# Bounds from the two-particle reduced Hamiltonian: 3 electrons in 4 orbitals of C₅⁺ as a square pyramid with edges of 1.35 Å

C₅⁺, as a square pyramid (apex last) with edges of 1.35 Å. We keep 3 electrons in 4 localized ROHF/6-31G* orbitals of the doublet, and freeze the other 26. Filled in the mean field: 1 = σ(C1–C2–C5). Half filled: 2 = sp(C5). Empty: 3 = σ*(C1–C5), 4 = σ*(C2–C5).

H = Σ h_pq E_pq + ½ Σ (pq|rs) (E_pq E_rs − δ_qr E_ps), where E_pq = a†_p↑ a_q↑ + a†_p↓ a_q↓. It is defined by these rounded integrals, in units of 10 millihartree, with h_pq = h_qp and (pq|rs) = (qp|rs) = (rs|pq). Any others are zero.
h11 = −252, h22 = −163, h33 = −107, h44 = −115, h12 = −4, h13 = 11, h14 = 7, h23 = 1, h24 = 4, h34 = 1
(11|11) = 71, (11|22) = 45, (11|33) = 52, (11|44) = 60, (22|22) = 58, (22|33) = 43, (22|44) = 43, (33|33) = 60, (33|44) = 44, (44|44) = 60
(12|12) = 3, (13|13) = 6, (14|14) = 11, (23|23) = 3, (24|24) = 3, (34|34) = 2
(11|12) = −1, (11|13) = −6, (11|14) = −1, (11|23) = −1, (11|24) = −3, (11|34) = 3, (22|12) = 5, (22|13) = −4, (22|14) = −7, (22|23) = 1, (22|24) = 1, (22|34) = 2, (33|13) = 1, (33|14) = −6, (33|23) = −3, (33|34) = 2, (44|12) = −1, (44|13) = −6, (44|14) = 3, (44|23) = 1, (44|24) = −3, (44|34) = 2
(12|13) = −1, (12|14) = −3, (12|24) = −1, (12|34) = 1, (13|14) = 2, (13|23) = −1, (13|24) = 1, (13|34) = −2, (14|24) = −1, (14|34) = −3

Proved bounds are rounded outwards, and the gaps between them come from the printed numbers. Means, estimates and other approximate numbers below are rounded one at a time, so a list of them can miss its exact total in the last digit, and one that shows as zero may just be small. The bounds and gains that are used to compare choices come from unrounded coefficients, so a proof with rounded ones can differ from them. Choices that are combined are tuned again together, so their gains do not simply add.

The aim is to bound the lowest energy E of 3 electrons from below, with a proof that diagonalizes only a two-particle matrix.

## A trial state

H is small enough to diagonalize numerically, so we use the ground state and its energy to choose a short trial state, allowing up to nine configurations and 36 determinants in all. For an upper bound, mix these configurations, where |2↑00⟩ means a†_1↑ a†_1↓ a†_2↑ acting on the vacuum, and so on:
φ1 = |2↑00⟩
φ2 = |0↑02⟩
φ3 = |0↑20⟩
The determinant |2↑00⟩ has the energy −2·252 − 163 + 71 + 2·45 − 3 = −509. By the Slater–Condon rules, the lower triangle of ⟨φi|H + 509|φj⟩ is
φ1: 0
φ2: 11, 259
φ3: 6, 2, 275
Take ψ = 50 φ1 − 2 φ2 − φ3. Then ⟨ψ|H + 509|ψ⟩ = −1481 and ⟨ψ|ψ⟩ = 2505, so E ≤ −509 − 1481/2505 ≤ −509.59.

## Putting every pair in the lowest pair state

Each of N particles belongs to N − 1 pairs, so H is the sum over all pairs of M/(N − 1), where M = h(1) + h(2) + (N − 1) v(1, 2) is Coleman's reduced Hamiltonian for two particles, and v is the repulsion. If M's lowest eigenvalue is m, then M − m is a sum of projectors on pair states, each of which contributes the square of an operator that removes a pair. There are N(N − 1)/2 pairs, so E ≥ N m/2.

Write s12 for the singlet pair state of orbitals 1 and 2, t12 for their triplets, and so on. The diagonal of M is 2 h_pp + (N − 1)(pp|pp) for s_pp, and h_pp + h_qq + (N − 1)((pp|qq) ± (pq|pq)) for s_pq and t_pq. All eigenvalues below include the off-diagonal elements too, and were bounded in exact arithmetic.

With N = 3 electrons, the diagonal is
s11 −362, s12 −319, s13 −243, s14 −225, s22 −210, s23 −178, s24 −186, s33 −94, s34 −130, s44 −110
t12 −331, t13 −267, t14 −269, t23 −190, t24 −198, t34 −138
Its lowest singlet and triplet eigenvalues are at least −366.94 and −331.56, so E ≥ −1.5·366.94 = −550.41.

The same can be done with the 5 holes. The completely filled state has the energy 67. Holes repel each other as electrons do, and their one-particle matrix is minus the Fock matrix of that state, h′_pq = −h_pq − Σ_r (2 (pq|rr) − (pr|rq)):
h′11 = −113, h′22 = −148, h′33 = −220, h′44 = −223, h′13 = 11, h′14 = 14, h′24 = 1, h′34 = −13

With N = 5 holes, the diagonal is
s11 58, s12 −69, s13 −101, s14 −52, s22 −64, s23 −184, s24 −187, s33 −200, s34 −259, s44 −206
t12 −93, t13 −149, t14 −140, t23 −208, t24 −211, t34 −275
Its lowest singlet and triplet eigenvalues are at least −265.6 and −275.36, so E ≥ 67 − 2.5·275.36 = −621.4.

Electrons do better, so go on with electrons. The bound is still about 40.8 below the upper bound.

## Limits on how the pairs can be distributed

From now on let s12 and t12 also stand for the mean numbers of electron pairs in those states, and n1 for the mean number of electrons in orbital 1. Counting pairs gives 2 n1 = 2 s11 + Σ_q (s1q + t1q), over q ≠ 1. The bound lets all 3 pairs sit in one state, which fermions can't do. None of these quantities can be negative:
- 1.5 − Σ s, summed over all singlet states, which is half the excess of the total spin squared over its least value.
- 1 − n_p + s_pp, 2 − n_p − n_q + 2 s_pq and 6 − 3 n_p − 3 n_q + 2 t_pq, from squaring the operators that add a pair of electrons (the Q condition).
- n_p − 2 s_pp, n_p + s_pq − t_pq and 3 n_p − 3 s_pq − t_pq, from squaring the operators that flip a spin in p, or move a particle from p to q without or with a spin matrix (the G condition).
Subtracting any positive multiples of them from H only lowers it, and changes only the diagonal of M and a constant. Subtracting x s_pq or x t_pq lowers that element by 2x, and subtracting x n_p lowers each element by x for each of its particles in p.

Optimizing all 45 quantities together shows that they could raise the bound to about −517.67 (computed, not proved), and we look for a short proof that comes close to that. We add a few quantities at a time, and stop when the rest would close little of the gap to the upper bound.

## Round 1

The bound so far would be reached by about these numbers of pairs, after sharing out any under 0.1 among the rest:
s11 = 3
They imply n ≈ (3.00, 0.00, 0.00, 0.00), against (2.00, 1.00, 0.00, 0.00) in ψ. That puts more than two electrons in orbital 1. By itself a quantity can help only if it is negative for these numbers, and it can be used most heavily if it is nearly zero in ψ. Each table has a selection of the quantities not yet subtracted. Of those that are clearly negative, it has up to seven that are most negative compared with their effect on M, and any with Σ s. Of those that are clearly positive, it has the one that is smallest in ψ. The last column is what each quantity would add alone, with the best multiples (computed, not proved).

| quantity | for these numbers | in ψ | gain |
| --- | --- | --- | --- |
| 1.5 − Σ s | −1.50 | 0.00 | 26.5 |
| n1 − 2 s11 | −3.00 | 0.00 | 32.6 |
| 1 − n2 + s22 | 1.00 | 0.00 | 0.0 |
| 2 − n1 − n2 + 2 s12 | −1.00 | 0.00 | 3.8 |
| 6 − 3 n1 − 3 n2 + 2 t12 | −3.00 | 0.01 | 26.1 |
| 2 − n1 − n3 + 2 s13 | −1.00 | 0.00 | 23.7 |
| 6 − 3 n1 − 3 n3 + 2 t13 | −3.00 | 0.01 | 31.3 |
| 2 − n1 − n4 + 2 s14 | −1.00 | 0.00 | 27.2 |

Optimizing these together, and leaving out those that add little, leads us to subtract
20(1.5 − Σ s) + 9.8(2 − n1 − n2 + 2 s12)

This leaves the constant 49.6 to pay, and the diagonal of M becomes
s11 −302.4, s12 −298.6, s13 −193.2, s14 −175.2, s22 −150.4, s23 −128.2, s24 −136.2, s33 −54, s34 −90, s44 −70
t12 −311.4, t13 −257.2, t14 −259.2, t23 −180.2, t24 −188.2, t34 −138
Its lowest singlet and triplet eigenvalues are at least −312.07 and −312.03, so E ≥ −1.5·312.07 − 49.6 = −517.705.

## Where the slack is

As we saw, all the quantities together give about −517.67. They only change the diagonal of M. The full D, Q and G conditions, whose squares also mix different orbitals, would give about −509.77 with the same limit on the spin (both computed, not proved).

The lower bound is at most 8.12 below the upper bound. Evaluating each nonnegative part in ψ shows where that slack lies.

| part | slack |
| --- | --- |
| 20(1.5 − Σ s) | 0.00 |
| 9.8(2 − n1 − n2 + 2 s12) | 0.02 |
| the pairs above the lowest eigenvalue of M | 8.09 |
| rounding of the total and of the rows above | 0.01 |

## Result

So, rounding outwards, −517.71 ≤ E ≤ −509.59 is proved for this Hamiltonian. The window is 8.12 wide (about 81 millihartree). Diagonalizing in floating point gives E ≈ −509.73, which isn't part of the proof.

# The same method for 3 electrons in 4 orbitals of C₅⁺ as a square pyramid with edges of 1.55 Å

C₅⁺, as a square pyramid (apex last) with edges of 1.55 Å. We keep 3 electrons in 4 localized ROHF/6-31G* orbitals of the doublet, and freeze the other 26. Filled in the mean field: 1 = σ(C2–C5). Half filled: 2 = sp(C5). Empty: 3 = σ*(C1–C5), 4 = σ*(C2–C5).

H = Σ h_pq E_pq + ½ Σ (pq|rs) (E_pq E_rs − δ_qr E_ps), where E_pq = a†_p↑ a_q↑ + a†_p↓ a_q↓. It is defined by these rounded integrals, in units of 10 millihartree, with h_pq = h_qp and (pq|rs) = (qp|rs) = (rs|pq). Any others are zero.
h11 = −203, h22 = −158, h33 = −107, h44 = −120, h12 = −3, h13 = 6, h14 = 8, h23 = −2, h24 = 3, h34 = −1
(11|11) = 57, (11|22) = 42, (11|33) = 43, (11|44) = 53, (22|22) = 57, (22|33) = 41, (22|44) = 41, (33|33) = 57, (33|44) = 40, (44|44) = 57
(12|12) = 2, (13|13) = 2, (14|14) = 12, (23|23) = 3, (24|24) = 3, (34|34) = 2
(11|13) = −4, (11|14) = −1, (11|23) = 1, (11|24) = −3, (11|34) = 2, (22|12) = 3, (22|13) = −1, (22|14) = −8, (22|23) = 2, (22|24) = 2, (22|34) = 3, (33|14) = −5, (33|23) = −3, (33|24) = 1, (33|34) = 2, (44|12) = −2, (44|13) = −4, (44|14) = 3, (44|23) = 1, (44|24) = −3, (44|34) = 2
(12|14) = −3, (12|24) = −1, (12|34) = 1, (13|24) = 1, (13|34) = −1, (14|24) = −2, (14|34) = −3

The aim is to bound the lowest energy E of 3 electrons from below, with a proof that diagonalizes only a two-particle matrix.

## A trial state

H is small enough to diagonalize numerically, so we use the ground state and its energy to choose a short trial state, allowing up to nine configurations and 36 determinants in all. For an upper bound, mix these configurations, where |2↑00⟩ means a†_1↑ a†_1↓ a†_2↑ acting on the vacuum, and so on:
φ1 = |2↑00⟩
φ2 = |0↑02⟩
φ3 = |020↑⟩
The determinant |2↑00⟩ has the energy −2·203 − 158 + 57 + 2·42 − 2 = −425. By the Slater–Condon rules, the lower triangle of ⟨φi|H + 425|φj⟩ is
φ1: 0
φ2: 12, 163
φ3: 3, −2, 125
Take ψ = 50 φ1 − 4 φ2 − φ3. Then ⟨ψ|H + 425|ψ⟩ = −2383 and ⟨ψ|ψ⟩ = 2517, so E ≤ −425 − 2383/2517 ≤ −425.94.

## Putting every pair in the lowest pair state

All eigenvalues below include the off-diagonal elements too, and were bounded in exact arithmetic.

With N = 3 electrons, the diagonal is
s11 −292, s12 −273, s13 −220, s14 −193, s22 −202, s23 −177, s24 −190, s33 −100, s34 −143, s44 −126
t12 −281, t13 −228, t14 −241, t23 −189, t24 −202, t34 −151
Its lowest singlet and triplet eigenvalues are at least −297.19 and −281.94, so E ≥ −1.5·297.19 = −445.785.

The same can be done with the 5 holes. The completely filled state has the energy 44. Holes repel each other as electrons do, and their one-particle matrix is minus the Fock matrix of that state, h′_pq = −h_pq − Σ_r (2 (pq|rr) − (pr|rq)):
h′11 = −114, h′22 = −139, h′33 = −191, h′44 = −188, h′12 = 2, h′13 = 5, h′14 = 14, h′23 = −1, h′24 = −1, h′34 = −13

With N = 5 holes, the diagonal is
s11 0, s12 −77, s13 −125, s14 −42, s22 −50, s23 −154, s24 −151, s33 −154, s34 −211, s44 −148
t12 −93, t13 −141, t14 −138, t23 −178, t24 −175, t34 −227
Its lowest singlet and triplet eigenvalues are at least −216.4 and −227.48, so E ≥ 44 − 2.5·227.48 = −524.7.

Electrons do better, so go on with electrons. The bound is still about 19.8 below the upper bound.

## Limits on how the pairs can be distributed

From now on let s12 and t12 also stand for the mean numbers of electron pairs in those states, and n1 for the mean number of electrons in orbital 1. Counting pairs gives 2 n1 = 2 s11 + Σ_q (s1q + t1q), over q ≠ 1. None of these quantities can be negative:
- 1.5 − Σ s, summed over all singlet states, which is half the excess of the total spin squared over its least value.
- 1 − n_p + s_pp, 2 − n_p − n_q + 2 s_pq and 6 − 3 n_p − 3 n_q + 2 t_pq, from squaring the operators that add a pair of electrons (the Q condition).
- n_p − 2 s_pp, n_p + s_pq − t_pq and 3 n_p − 3 s_pq − t_pq, from squaring the operators that flip a spin in p, or move a particle from p to q without or with a spin matrix (the G condition).
Subtracting x s_pq or x t_pq lowers that element by 2x, and subtracting x n_p lowers each element by x for each of its particles in p.

Optimizing all 45 quantities together shows that they could raise the bound to about −431.47 (computed, not proved), and we look for a short proof that comes close to that.

## Round 1

The bound so far would be reached by about these numbers of pairs, after sharing out any under 0.1 among the rest:
s11 = 3
They imply n ≈ (3.00, 0.00, 0.00, 0.00), against (1.99, 1.00, 0.00, 0.01) in ψ. That puts more than two electrons in orbital 1. The last column is what each quantity would add alone, with the best multiples (computed, not proved).

| quantity | for these numbers | in ψ | gain |
| --- | --- | --- | --- |
| 1.5 − Σ s | −1.50 | 0.00 | 11.4 |
| n1 − 2 s11 | −3.00 | 0.00 | 14.2 |
| 1 − n2 + s22 | 1.00 | 0.00 | 0.0 |
| 2 − n1 − n2 + 2 s12 | −1.00 | 0.01 | 1.8 |
| 6 − 3 n1 − 3 n2 + 2 t12 | −3.00 | 0.02 | 11.1 |
| 2 − n1 − n3 + 2 s13 | −1.00 | 0.01 | 13.1 |
| 6 − 3 n1 − 3 n3 + 2 t13 | −3.00 | 0.04 | 13.3 |
| 2 − n1 − n4 + 2 s14 | −1.00 | 0.00 | 14.0 |

Optimizing these together, and leaving out those that add little, leads us to subtract
8.7(1.5 − Σ s) + 4.6(2 − n1 − n2 + 2 s12)

This leaves the constant 22.25 to pay, and the diagonal of M becomes
s11 −265.4, s12 −264.8, s13 −198, s14 −171, s22 −175.4, s23 −155, s24 −168, s33 −82.6, s34 −125.6, s44 −108.6
t12 −271.8, t13 −223.4, t14 −236.4, t23 −184.4, t24 −197.4, t34 −151
Its lowest singlet and triplet eigenvalues are at least −272.83 and −272.82, so E ≥ −1.5·272.83 − 22.25 = −431.495.

## Where the slack is

As we saw, all the quantities together give about −431.47. They only change the diagonal of M. The full D, Q and G conditions, whose squares also mix different orbitals, would give about −426.15 with the same limit on the spin (both computed, not proved).

The lower bound is at most 5.56 below the upper bound.

| part | slack |
| --- | --- |
| 8.7(1.5 − Σ s) | 0.00 |
| 4.6(2 − n1 − n2 + 2 s12) | 0.03 |
| the pairs above the lowest eigenvalue of M | 5.52 |
| rounding of the total and of the rows above | 0.01 |

## Result

So, rounding outwards, −431.50 ≤ E ≤ −425.94 is proved for this Hamiltonian. The window is 5.56 wide (about 56 millihartree). Diagonalizing in floating point gives E ≈ −426.11, which isn't part of the proof.

# The same method for 3 electrons in 4 orbitals of C₅⁺ as a square pyramid with edges of 1.75 Å

C₅⁺, as a square pyramid (apex last) with edges of 1.75 Å. We keep 3 electrons in 4 localized ROHF/6-31G* orbitals of the doublet, and freeze the other 26. Filled in the mean field: 1 = σ(C2–C3–C5). Half filled: 2 = sp(C5). Empty: 3 = σ*(C1–C5), 4 = σ*(C2–C5).

H = Σ h_pq E_pq + ½ Σ (pq|rs) (E_pq E_rs − δ_qr E_ps), where E_pq = a†_p↑ a_q↑ + a†_p↓ a_q↓. It is defined by these rounded integrals, in units of 10 millihartree, with h_pq = h_qp and (pq|rs) = (qp|rs) = (rs|pq). Any others are zero.
h11 = −199, h22 = −151, h33 = −109, h44 = −125, h12 = −6, h13 = 5, h14 = 10, h23 = −4, h24 = 2, h34 = −3
(11|11) = 56, (11|22) = 40, (11|33) = 38, (11|44) = 50, (22|22) = 52, (22|33) = 38, (22|44) = 38, (33|33) = 54, (33|44) = 37, (44|44) = 54
(12|12) = 4, (13|13) = 2, (14|14) = 11, (23|23) = 3, (24|24) = 3, (34|34) = 2
(11|13) = −4, (11|14) = −3, (11|23) = 2, (11|24) = −3, (11|34) = 2, (22|12) = 6, (22|13) = −1, (22|14) = −7, (22|23) = 3, (22|24) = 3, (22|34) = 3, (33|12) = 1, (33|13) = −1, (33|14) = −6, (33|23) = −3, (33|24) = 2, (33|34) = 2, (44|12) = −1, (44|13) = −4, (44|14) = 2, (44|23) = 2, (44|24) = −3, (44|34) = 2
(12|13) = 1, (12|14) = −4, (12|23) = 1, (12|34) = 1, (13|24) = 1, (13|34) = −1, (14|23) = −1, (14|24) = −2, (14|34) = −3, (23|34) = 1, (24|34) = 1

The aim is to bound the lowest energy E of 3 electrons from below, with a proof that diagonalizes only a two-particle matrix.

## A trial state

H is small enough to diagonalize numerically, so we use the ground state and its energy to choose a short trial state, allowing up to nine configurations and 36 determinants in all. For an upper bound, mix these configurations, where |2↑00⟩ means a†_1↑ a†_1↓ a†_2↑ acting on the vacuum, and so on:
φ1 = |2↑00⟩
φ2 = |0↑02⟩
φ3 = |020↑⟩
The determinant |2↑00⟩ has the energy −2·199 − 151 + 56 + 2·40 − 4 = −417. By the Slater–Condon rules, the lower triangle of ⟨φi|H + 417|φj⟩ is
φ1: 0
φ2: 11, 143
φ3: 4, −2, 115
Take ψ = 50 φ1 − 4 φ2 − 2 φ3. Then ⟨ψ|H + 417|ψ⟩ = −2484 and ⟨ψ|ψ⟩ = 2520, so E ≤ −417 − 2484/2520 ≤ −417.98.

## Putting every pair in the lowest pair state

All eigenvalues below include the off-diagonal elements too, and were bounded in exact arithmetic.

With N = 3 electrons, the diagonal is
s11 −286, s12 −262, s13 −228, s14 −202, s22 −198, s23 −178, s24 −194, s33 −110, s34 −156, s44 −142
t12 −278, t13 −236, t14 −246, t23 −190, t24 −206, t34 −164
Its lowest singlet and triplet eigenvalues are at least −294.01 and −279.04, so E ≥ −1.5·294.01 = −441.015.

The same can be done with the 5 holes. The completely filled state has the energy −38. Holes repel each other as electrons do, and their one-particle matrix is minus the Fock matrix of that state, h′_pq = −h_pq − Σ_r (2 (pq|rr) − (pr|rq)):
h′11 = −96, h′22 = −123, h′33 = −164, h′44 = −163, h′12 = −2, h′13 = 8, h′14 = 16, h′23 = −2, h′24 = −3, h′34 = −11

With N = 5 holes, the diagonal is
s11 32, s12 −43, s13 −100, s14 −15, s22 −38, s23 −123, s24 −122, s33 −112, s34 −171, s44 −110
t12 −75, t13 −116, t14 −103, t23 −147, t24 −146, t34 −187
Its lowest singlet and triplet eigenvalues are at least −178.6 and −188.02, so E ≥ −38 − 2.5·188.02 = −508.05.

Electrons do better, so go on with electrons. The bound is still about 23.0 below the upper bound.

## Limits on how the pairs can be distributed

From now on let s12 and t12 also stand for the mean numbers of electron pairs in those states, and n1 for the mean number of electrons in orbital 1. Counting pairs gives 2 n1 = 2 s11 + Σ_q (s1q + t1q), over q ≠ 1. None of these quantities can be negative:
- 1.5 − Σ s, summed over all singlet states, which is half the excess of the total spin squared over its least value.
- 1 − n_p + s_pp, 2 − n_p − n_q + 2 s_pq and 6 − 3 n_p − 3 n_q + 2 t_pq, from squaring the operators that add a pair of electrons (the Q condition).
- n_p − 2 s_pp, n_p + s_pq − t_pq and 3 n_p − 3 s_pq − t_pq, from squaring the operators that flip a spin in p, or move a particle from p to q without or with a spin matrix (the G condition).
Subtracting x s_pq or x t_pq lowers that element by 2x, and subtracting x n_p lowers each element by x for each of its particles in p.

Optimizing all 45 quantities together shows that they could raise the bound to about −427.57 (computed, not proved), and we look for a short proof that comes close to that.

## Round 1

The bound so far would be reached by about these numbers of pairs, after sharing out any under 0.1 among the rest:
s11 = 2.75, s12 = 0.25
They imply n ≈ (2.88, 0.13, 0.00, 0.00), against (1.98, 1.00, 0.00, 0.01) in ψ. That puts more than two electrons in orbital 1. The last column is what each quantity would add alone, with the best multiples (computed, not proved).

| quantity | for these numbers | in ψ | gain |
| --- | --- | --- | --- |
| 1.5 − Σ s | −1.50 | 0.00 | 11.2 |
| n1 − 2 s11 | −2.63 | 0.00 | 13.2 |
| 1 − n2 + s22 | 0.88 | 0.00 | 0.0 |
| 6 − 3 n1 − 3 n2 + 2 t12 | −3.00 | 0.02 | 10.8 |
| 2 − n1 − n3 + 2 s13 | −0.88 | 0.02 | 8.9 |
| 6 − 3 n1 − 3 n3 + 2 t13 | −2.63 | 0.05 | 11.4 |
| 2 − n1 − n4 + 2 s14 | −0.88 | 0.00 | 10.0 |
| 6 − 3 n1 − 3 n4 + 2 t14 | −2.63 | 0.00 | 12.5 |

Optimizing these together, and leaving out those that add little, leads us to subtract
6.2(n1 − 2 s11)

This leaves the constant 0 to pay, and the diagonal of M becomes
s11 −273.6, s12 −268.2, s13 −234.2, s14 −208.2, s22 −198, s23 −178, s24 −194, s33 −110, s34 −156, s44 −142
t12 −284.2, t13 −242.2, t14 −252.2, t23 −190, t24 −206, t34 −164
Its lowest singlet and triplet eigenvalues are at least −285.22 and −285.21, so E ≥ −1.5·285.22 = −427.83.

## Where the slack is

As we saw, all the quantities together give about −427.57. They only change the diagonal of M. The full D, Q and G conditions, whose squares also mix different orbitals, would give about −418.22 with the same limit on the spin (both computed, not proved).

The lower bound is at most 9.85 below the upper bound.

| part | slack |
| --- | --- |
| 6.2(n1 − 2 s11) | 0.00 |
| the pairs above the lowest eigenvalue of M | 9.84 |
| rounding of the total and of the rows above | 0.01 |

## Result

So −427.83 ≤ E ≤ −417.98 is proved for this Hamiltonian. The window is 9.85 wide (about 99 millihartree). Diagonalizing in floating point gives E ≈ −418.16, which isn't part of the proof.